A rotor, row by row in Fourier space

(a) A particle on a ring has H = (p − 1/3)² + V on 2π-periodic functions, with p = −i d/dθ and V = −cos θ. Enclose its lowest energy E₀.
(b) As in (a), with V = −2 cos θ.
(c) As in (a), with V = −6 cos θ.

Bounds are rounded outwards (lower ones down, upper ones up). Gaps and percentages come from the rounded numbers as printed.

(a) On e^(inθ), H has the diagonal dₙ = (n − 1/3)², with −1/2 at distance 1. For weights wₙ > 0, 2|ab| ≤ ta² + b²/t with t = wₘ/wₙ on each link shows that H ≥ E if (dₙ − E)wₙ ≥ Σ|Hₙₘ|wₘ, summed over m ≠ n, in every row. Start from w = 1 and raise the weights to the least integers that work.

For E = −1/2 the weights are 2, 5, 4 at n = −1, …, 1:
  n = −1: (41/18)·2 = 41/9 ≥ (1/2)(1 + 5) = 3
  n = 0: (11/18)·5 = 55/18 ≥ (1/2)(2 + 4) = 3
  n = 1: (17/18)·4 = 34/9 ≥ (1/2)(5 + 1) = 3
Further out w = 1, the left side is at least 59/18 and the right at most 5/2. So E₀ ≥ −1/2 = −0.5.

For E = −3/8 the weights are 4, 16, 11, 2 at n = −1, …, 2:
  n = −1: (155/72)·4 = 155/18 ≥ (1/2)(1 + 16) = 17/2
  n = 0: (35/72)·16 = 70/9 ≥ (1/2)(4 + 11) = 15/2
  n = 1: (59/72)·11 = 649/72 ≥ (1/2)(16 + 2) = 9
  n = 2: (227/72)·2 = 227/36 ≥ (1/2)(11 + 1) = 6
Further out w = 1, the left side is at least 419/72 and the right at most 5/2. So E₀ ≥ −3/8 = −0.375.

The amplitudes 2, 8, 6, 1 from n = −1 give E₀ ≤ [64/9 + 64/9 + 16 + 25/9 − (16 + 48 + 6)]/(4 + 64 + 36 + 1) = −37/105 < −0.3523.

So −0.3750 ≤ E₀ ≤ −0.3523, a gap of 3.5% of the zero-point energy (0.644). Numerically (uncertified) E₀ ≈ −0.35587. On the same scale the lower bounds −0.5000 and −0.3750 miss it by 22% and 3.0%, and the upper by 0.55%.

(b) On e^(inθ), H has the diagonal dₙ = (n − 1/3)², with −1 at distance 1.

For E = −5/4 the weights are 2, 4, 3 at n = −1, …, 1:
  n = −1: (109/36)·2 = 109/18 ≥ (1 + 4) = 5
  n = 0: (49/36)·4 = 49/9 ≥ (2 + 3) = 5
  n = 1: (61/36)·3 = 61/12 ≥ (4 + 1) = 5
Further out w = 1, the left side is at least 145/36 and the right at most 4. So E₀ ≥ −5/4 = −1.25.

For E = −11/10 the weights are 2, 8, 21, 17, 5 at n = −2, …, 2:
  n = −2: (589/90)·2 = 589/45 ≥ (1 + 8) = 9
  n = −1: (259/90)·8 = 1036/45 ≥ (2 + 21) = 23
  n = 0: (109/90)·21 = 763/30 ≥ (8 + 17) = 25
  n = 1: (139/90)·17 = 2363/90 ≥ (21 + 5) = 26
  n = 2: (349/90)·5 = 349/18 ≥ (17 + 1) = 18
Further out w = 1, the left side is at least 739/90 and the right at most 6. So E₀ ≥ −11/10 = −1.1.

The amplitudes 1, 5, 13, 10, 3 from n = −2 give E₀ ≤ [49/9 + 400/9 + 169/9 + 400/9 + 25 − 2(5 + 65 + 130 + 30)]/(1 + 25 + 169 + 100 + 9) = −2897/2736 < −1.0588.

So −1.1000 ≤ E₀ ≤ −1.0588, a gap of 4.4% of the zero-point energy (0.934). Numerically (uncertified) E₀ ≈ −1.06614. On the same scale the lower bounds −1.2500 and −1.1000 miss it by 20% and 3.6%, and the upper by 0.79%.

(c) On e^(inθ), H has the diagonal dₙ = (n − 1/3)², with −3 at distance 1.

For E = −9/2 the weights are 4, 11, 18, 16, 8, 3 at n = −2, …, 3:
  n = −2: (179/18)·4 = 358/9 ≥ 3(1 + 11) = 36
  n = −1: (113/18)·11 = 1243/18 ≥ 3(4 + 18) = 66
  n = 0: (83/18)·18 = 83 ≥ 3(11 + 16) = 81
  n = 1: (89/18)·16 = 712/9 ≥ 3(18 + 8) = 78
  n = 2: (131/18)·8 = 524/9 ≥ 3(16 + 3) = 57
  n = 3: (209/18)·3 = 209/6 ≥ 3(8 + 1) = 27
Further out w = 1, the left side is at least 281/18 and the right at most 15. So E₀ ≥ −9/2 = −4.5.

For E = −35/8 the weights are 2, 8, 22, 37, 33, 16, 5, 2 at n = −3, …, 4:
  n = −3: (1115/72)·2 = 1115/36 ≥ 3(1 + 8) = 27
  n = −2: (707/72)·8 = 707/9 ≥ 3(2 + 22) = 72
  n = −1: (443/72)·22 = 4873/36 ≥ 3(8 + 37) = 135
  n = 0: (323/72)·37 = 11951/72 ≥ 3(22 + 33) = 165
  n = 1: (347/72)·33 = 3817/24 ≥ 3(37 + 16) = 159
  n = 2: (515/72)·16 = 1030/9 ≥ 3(33 + 5) = 114
  n = 3: (827/72)·5 = 4135/72 ≥ 3(16 + 2) = 54
  n = 4: (1283/72)·2 = 1283/36 ≥ 3(5 + 1) = 18
Further out w = 1, the left side is at least 1667/72 and the right at most 9. So E₀ ≥ −35/8 = −4.375.

The amplitudes 2, 6, 10, 9, 4, 1 from n = −2 give E₀ ≤ [196/9 + 64 + 100/9 + 36 + 400/9 + 64/9 − 6(12 + 60 + 90 + 36 + 4)]/(4 + 36 + 100 + 81 + 16 + 1) = −272/63 < −4.317.

So −4.375 ≤ E₀ ≤ −4.317, a gap of 3.5% of the zero-point energy (1.67). Numerically (uncertified) E₀ ≈ −4.3330. On the same scale the lower bounds −4.500 and −4.375 miss it by 10% and 2.5%, and the upper by 0.96%.